Stability against breakup of charges (−1, +3, −1, −2) of masses (5, 2, 1, 1) in a plane

Four point charges move in a continuous plane, with H = Σ pᵢ²/2mᵢ + Σᵢ<ⱼ qᵢqⱼ/rᵢⱼ and ħ = 1. Particles 1 to 4 have charges −1, +3, −1, −2 and masses 5, 2, 1, 1. E is the bottom of the spectrum, at zero total momentum. Labels such as 12 name groups of particles. Is there a bound state, and by how much?

All bounds are rounded outwards (lower ones down, upper ones up). Percentages come from the printed numbers and, except the first trial function's, are rounded down.

By the HVZ theorem the continuum starts at the lowest breakup into two fragments. A trial energy proves binding only against lower bounds on those. A fragment with no attraction counts as 0, and a pair with attraction −g/r and ν = 1/mᵢ + 1/mⱼ has −2g²/ν. Triples are bounded below by a verified local energy (Barta) or by their pairs. Upper bounds come from Gaussians or from their own breakups. Rounded outwards:
12: g = 3, ν = 0.7, energy [−25.7143, −25.7142]
23: g = 3, ν = 1.5, energy −12
24: g = 6, ν = 1.5, energy −48
123: [−32.9095, −32.7589], at least 27% below its pair 12
124: [−57.5540, −57.3345], at least 19% below its pair 24
234: [−50.4269, −50.2052], at least 4.5% below its pair 24

The breakups are:
fragments | their charges | energy
124 + 3 | 0, −1 | [−57.5540, −57.3345]
234 + 1 | 0, −1 | [−50.4269, −50.2052]
13 + 24 | −2, +1 | −48
123 + 4 | +1, −2 | [−32.9095, −32.7589]
12 + 34 | +2, −3 | [−25.7143, −25.7142]
14 + 23 | −3, +2 | −12
134 + 2 | −4, +3 | 0
The lowest is 124 + 3.

A first trial function is exp(−Σ aᵢⱼrᵢⱼ²), with a₁₂ = 13, a₂₃ = 0.042, a₂₄ = 21 and the rest zero. Its kinetic energy is Σaν ≈ (13 × 0.7 + 0.042 × 1.5 + 21 × 1.5) ≈ 40.7. Each ⟨1/r⟩ is √(2π/Ω), where Ω is the pair's resistance in a network of conductances aᵢⱼ: Ω₁₂ = 0.07692, Ω₁₃ = 23.89, Ω₁₄ = 0.1245, Ω₂₃ = 23.81, Ω₂₄ = 0.04762, Ω₃₄ = 23.86. The potential energy is −3 × 9.038 + 0.5128 + 2 × 7.104 − 3 × 0.5137 − 6 × 11.49 + 2 × 0.5132 ≈ −81.8. The total, about −41.1, is 29% short of −57.5540.

Sums of such Gaussians, with every aᵢⱼ locally optimized as a random search adds terms, under a growing cap on their widths, give in ball arithmetic the upper bounds U. Margins are relative, and rounded down.
Gaussians | U | margin below −57.5540 | below −57.3345 (no proof) | seconds
1 | −41.79 | −27.4% | −27.2% | 0.2
3 | −53.27 | −7.45% | −7.09% | 0.4
8 | −56.67 | −1.54% | −1.16% | 1.1
20 | −57.2888 | −0.461% | −0.0798% | 2.3
60 | −57.3360 | −0.379% | 0.00261% | 4.5
200 | −57.3394 | −0.373% | 0.00854% | 15

The best U is 0.0049 below the fragments' own upper bound, but two upper bounds prove nothing. Binding stays unproved until 124 + 3 can be shown to lie above −57.3394. A separate splitting of H into triples gives E ≥ −58.34, so the binding energy is at most 1.01.

In the last trial state (⟨1/r⟩ is rounded so as to raise the energy, and ⟨r⟩ is uncertified):
pairs | qᵢqⱼ | ⟨1/r⟩ | ⟨r⟩ | ⟨r⟩ of the pair alone
12 | −3 | 14.279 | 0.149 | 0.117
13 | +1 | 0.30331 | 8.76 | –
14 | +2 | 8.0632 | 0.204 | –
23 | −3 | 0.31750 | 8.76 | 0.250
24 | −6 | 14.653 | 0.140 | 0.125
34 | +2 | 0.30150 | 8.77 | –